Testing the largest local energy for a quartic-plus-sextic potential in two dimensions

(a) A particle in two dimensions has H = −∇² + V with V = r⁶/2 + r⁴/2 (ħ²/2m = 1). E₀ is its lowest energy. The ground state has no node, so work among radial states. Here ∇²ψ = ψ″ + ψ′/r, with weight r. Let φ > 0 have −φ′/φ = W, where W = −3r³. Prove or refute the claim E₀ ≤ sup Hφ/φ.
(b) As in (a), with V = 9r⁶ + r⁴/2 and W = −4r³ − r/2.

Bounds are rounded outwards (lower ones down, upper ones up). Gaps and percentages come from the rounded numbers as printed.

(a) The local energy is U = Hφ/φ = V + div W − W², where div W = W′ + W/r. Here
  div W = −12r² and W² = 9r⁶
  U = −17r⁶/2 + r⁴/2 − 12r²
  −U = (17/2)r²(r² − 1/34)² + 1631r²/136 ≥ 0
so sup U ≤ 0. That would bound E₀ if φ were a trial state, but it is not normalizable.

The other half of Barta's inequality, E₀ ≥ inf U, holds for any other W too, and needs no decay. With W = ar, U = r⁶/2 + r⁴/2 − a²r² + 2a, and inf U is largest near a = 1.29. For W = r,
  div W = 2 and W² = r²
  U = r⁶/2 + r⁴/2 − r² + 2
  U − 3/2 = r⁶/2 + r⁴/2 − r² + 1/2 = (1/2)(r² − 1)² + r⁶/2 ≥ 0
so E₀ ≥ 3/2 = 1.5. That exceeds 0, so the claim is false.

Upper bound. The state ψ = e^(−ar²/2) has ⟨rⁿ⁺²⟩/⟨rⁿ⟩ = (n + 2)/(2a), and kinetic energy a. So ⟨H⟩ = a + 3/a³ + 1/a², which has a minimum near a = 1.89, and a = 2 gives E₀ ≤ 2 + 3/8 + 1/4 = 21/8 < 2.63.

So 1.50 ≤ E₀ ≤ 2.63, a gap of 45% of the zero-point energy. Numerically (uncertified) E₀ ≈ 2.517. On the same scale the lower bound misses it by 40%, and the upper by 4.5%.

(b) Here
  div W = −16r² − 1 and W² = 16r⁶ + 4r⁴ + r²/4
  U = −7r⁶ − 7r⁴/2 − 65r²/4 − 1
  −1 − U = 7r⁶ + 7r⁴/2 + 65r²/4 ≥ 0
so sup U ≤ −1. That would bound E₀ if φ were a trial state, but it is not normalizable.

With W = ar, U = 9r⁶ + r⁴/2 − a²r² + 2a, and inf U is largest near a = 2.33. For W = 2r,
  div W = 4 and W² = 4r²
  U = 9r⁶ + r⁴/2 − 4r² + 4
  U − 3 = 9r⁶ + r⁴/2 − 4r² + 1 = (r² − 1/3)²(9r² + 9/2) + 2(r² − 1/2)² ≥ 0
so E₀ ≥ 3. That exceeds −1, so the claim is false.

Upper bound. Take ψ = (1 + 3r²)χ with χ = e^(−3r²), so that ψ′/χ = −18r³. Averaging over the normalized χ², ⟨rⁿ⁺²⟩/⟨rⁿ⟩ = (n + 2)/12, so ⟨r²⟩ = 1/6, ⟨r⁴⟩ = 1/18, ⟨r⁶⟩ = 1/36, ⟨r⁸⟩ = 1/54 and ⟨r¹⁰⟩ = 5/324. Then
  norm = ⟨9r⁴ + 6r² + 1⟩ = 1/2 + 1 + 1 = 5/2
  kinetic = ⟨324r⁶⟩ = 9
  potential = ⟨81r¹⁰ + 117r⁸/2 + 12r⁶ + r⁴/2⟩ = 5/4 + 13/12 + 1/3 + 1/36 = 97/36
and E₀ ≤ (9 + 97/36)/(5/2) = 421/90 < 4.68.

So 3.00 ≤ E₀ ≤ 4.68, a gap of 36% of the zero-point energy. Numerically (uncertified) E₀ ≈ 4.603. On the same scale the lower bound misses it by 35%, and the upper by 1.7%.